Proving the ground-state spin of a seven-site cluster with nine bonds as the repulsion varies

The seven sites have one orbital each, and the nine bonds are 1–2–3–4–5–6, 1–4, 1–5, 3–5 and 4–7. The Hamiltonian is H = −t Σ hᵢⱼ + U Σ nᵢ↑nᵢ↓, where hᵢⱼ = Σσ (c†ᵢσ cⱼσ + h.c.) hops along a bond. Here t = 1, so energies are in units of t.

E(S) is the finite model's lowest energy with six electrons and total spin S. Which spin is lowest at each point of 1.5 ≤ U ≤ 4?

Lower bounds are rounded down, intervals where the spin is proved are rounded inwards, and those that contain a crossing outwards. Percentages come from the printed intervals.

The one-electron levels are −3.024, −0.683, −0.618, 0, 0.424, 1.618 and 2.283, so six free electrons close a shell below a gap of 0.618. Values on a grid prove nothing in between, but each E is a minimum of functions linear in U, and so is concave. It therefore lies above the chord through any two lower bounds, between their points, and below the straight line ⟨H(U)⟩ of any one trial state, whose slope is that state's number of doubly occupied sites. The lower bounds below come from verified Cholesky factorizations (the numbers of multiplets are 490 for S = 0 and 588 for S = 1; 0.6 s in all), and the lines from the lowest state at each point, rounded upwards.

U | E(0) ≥ | line above E(0) | E(1) ≥ | line above E(1) | other spins ≥
1.5 | −6.8574 | −8.3591 + 1.0012U | −6.6326 | −7.7608 + 0.7522U | −6.0633
2.45 | −6.0109 | −7.9377 + 0.7865U | −6.0096 | −7.402 + 0.5684U | −5.6202
2.5 | −5.9718 | −7.9122 + 0.7762U | −5.9814 | −7.3818 + 0.5602U | −5.5990
3 | −5.6786 | −7.0572 + 0.4596U | −5.7204 | −7.1779 + 0.4859U | −5.3985
4 | −5.2744 | −6.6971 + 0.3558U | −5.2950 | −6.7825 + 0.3719U | −5.0542

The lines above E(1) from U = 3 and 4 meet at U ≈ 3.4684, at a height of −5.4926. The nearest rival chord, under E(0), is at −5.4893 there and clears both ends too, so S = 1 on that whole interval. Between U = 2.45 and 2.5, the chord under E(1) minus the line −7.9377 + 0.7865U above E(0) goes from 0.001175 to −0.00995, which gives S = 0 from 2.45 up to 2.4552. Between U = 2.5 and 2.45, the chord under E(0) minus the line −7.3818 + 0.5602U above E(1) goes from 0.0095 to −0.00159, which gives S = 1 from 2.5 down to 2.458. The points were chosen one at a time, each near the middle of a long stretch that was still open. Using every interval's chords and the lines from its two ends, they decide this much:

point added | proved | share of the range left open
1.5 and 4 | S = 0 on (1.5, 1.98); S = 1 on (3.93, 4) | 78%
3 | S = 0 on (1.5, 2.07); S = 1 on (2.87, 4) | 32%
2.5 | S = 0 on (1.5, 2.422); S = 1 on (2.471, 4) | 2.0%
2.45 | S = 0 on (1.5, 2.4552); S = 1 on (2.457, 4) | 0.072%

The singlet and the triplet cross somewhere in 2.4552 ≤ U ≤ 2.4570. At U = 2.45 their lines' slopes are 0.7865 and 0.5684, so raising U favours the triplet.